Free energy of the spin-½ Heisenberg antiferromagnet in a field on the bilayer Lieb lattice at T = 5

The infinite bilayer Lieb lattice has sites A to F in each cell (x,y). The bonds are A–B, A–C, A–C(−1,0), A–E, A–E(0,−1), B–D, B–D(−1,0), B–F, B–F(0,−1), C–D, E–F and their translates, where a bare letter means cell 0. Each site has Pauli matrices σ = (X, Y, Z), and H is the sum of σᵢ·σⱼ over bonds and −2 Zᵢ over sites. Bound f = −T ln tr e^(−H/T) per site.

Bounds are rounded outwards (lower ones down, upper ones up). Gaps and their scale Δ come from the printed numbers, and Δ is rounded up.

Cover the lattice with copies of a tile of N sites. The product of their Gibbs states gives Nf ≤ −T ln tr e^(−H_tile/T) + ⟨cut bonds⟩ (Gibbs–Bogoliubov). For a lower bound, put bonds related by H's symmetries in one class, and divide each coupling in the tile by the share of its class that the tiles keep. H is then the mean of that tiling's symmetric images, and as f is concave in H, Nf is at least the scaled tile's free energy.

The tile 1 = A, 2 = B, 3 = C, 4 = D, 5 = E, 6 = F has these levels, with Sᶻ = ΣZᵢ/2.
total spin 0: the characteristic polynomial has the factor E³ + 15E² + 27E − 51, and the levels are −12.518, −5, −3.611, −1, 1.128
total spin 1: the characteristic polynomial has the factor E⁴ + 10E³ − 8E² − 138E + 7, and the levels are −9.241, −2 − √17, −5, −4.296, −3, 0.051, 1, −2 + √17, 3.486
total spin 2: −3, 1 (×2), 3, 5
total spin 3: 7
These are without the field, which adds −4 Sᶻ.
With them unrounded, the trace is e^(2.65) + e^(2.50) + e^(11/5) + e^(2.02) + e^(1.85) + … ≈ 134.66, and the cut bonds add 0.1995, so f ≤ −4.0523. Scaling 1–3, 2–4, 1–5, 2–6 by 2 makes the trace e^(4.01) + e^(3.94) + e^(3.21) + 3e^(13/5) + e^(2.41) + … ≈ 275.8, so f ≥ −4.6831.

These are the bounds from the most compact tiles found, with times that leave out that search.
N | bonds kept | f ≥ | f ≤ | time
6 | 7 of 11 | −4.6831 | −4.0523 | 0.03 s
12 | 16 of 22 | −4.5004 | −4.1018 | 4 s

Now order the sites by y, then x, then letter. Give each a shield, a few earlier sites, and let h be its bonds to earlier sites plus its field. By strong subadditivity, f is at least the mean over sites of ⟨h⟩ − T[S(site and shield) − S(shield)]. Each term alone is at least −T ln λmax(R), where R is e^(−h/T) traced over the site.
A has the earlier neighbours C(−1,0), E(0,−1), and R has eigenvalues 2.162, 2.189, 2.549, 2.929. Its shield then grows by D(−1,0), F(0,−1).
B has the earlier neighbours A, D(−1,0), F(0,−1), and R has eigenvalues 2.128 (×2), 2.345, 2.486 (×2), 2.714, 3.101, 3.510. Its shield then grows by F(1,−1).
C has the earlier neighbour A, and R has eigenvalues 2.128, 2.486. Its shield then grows by E(1,−1), B, F(1,−1).
D has the earlier neighbours C, B, and R has eigenvalues 2.162, 2.189, 2.549, 2.929. Its shield then grows by F(1,−1), E(1,−1).
E has the earlier neighbour A, and R has eigenvalues 2.128, 2.486. Its shield then grows by B, E(−1,0), F(−1,0).
F has the earlier neighbours E, B, and R has eigenvalues 2.162, 2.189, 2.549, 2.929. Its shield then grows by F(−1,0), E(−1,0).
So −(5/6) ln(2.929 × 3.510 × 2.486 × 2.929 × 2.486 × 2.929) gives f ≥ −5.26. The Markov entropy decomposition instead minimizes that mean over density matrices that agree wherever their images under H's symmetries overlap, with shields grown to k sites. Its gap to the best tiling's f ≤ −4.1018 is given relative to Δ = 0.813, the most that the best lower bound lets f lie below −T ln 2.
k | unknown averages | f ≥ | gap/Δ | time
1 | 34 | −4.4414 | 42% | 0.4 s
2 | 40 | −4.3111 | 26% | 0.2 s
3 | 139 | −4.2888 | 23% | 0.7 s
4 | 496 | −4.2780 | 22% | 2 s

These are some uncertified averages in the density matrices that attain those bounds.
average | k = 1 | k = 2 | k = 4
⟨XX⟩ on A, B | −0.299 | −0.280 | −0.234
⟨ZZ⟩ on A, B | −0.267 | −0.254 | −0.211
⟨XX⟩ on A, C | −0.281 | −0.243 | −0.223
⟨ZZ⟩ on A, C | −0.236 | −0.202 | −0.184
⟨XX⟩ on C, D | −0.273 | −0.237 | −0.220
⟨ZZ⟩ on C, D | −0.202 | −0.163 | −0.147
⟨Z⟩ on A | 0.115 | 0.113 | 0.116
⟨Z⟩ on C | 0.219 | 0.233 | 0.235
⟨ZZ⟩ on C(−1,0), E(0,−1) | 0.334 | 0.155 | 0.097

With translations as the only lattice symmetry, k = 3 gives −4.3161. For comparison, the high-temperature series −T ln 2 − (19/4)T⁻¹ + (11/2)T⁻² − (71/8)T⁻³ is no bound. It is set beside the bounds on f here.
T | k = 3 ≥ | tiles ≤ | series
20 | −14.089 | −14.049 | −14.088
10 | −7.366 | −7.282 | −7.360
5 | −4.289 | −4.101 | −4.267
5/2 | −3.239 | −2.805 | −3.321
5/4 | −3.174 | −2.414 | −5.690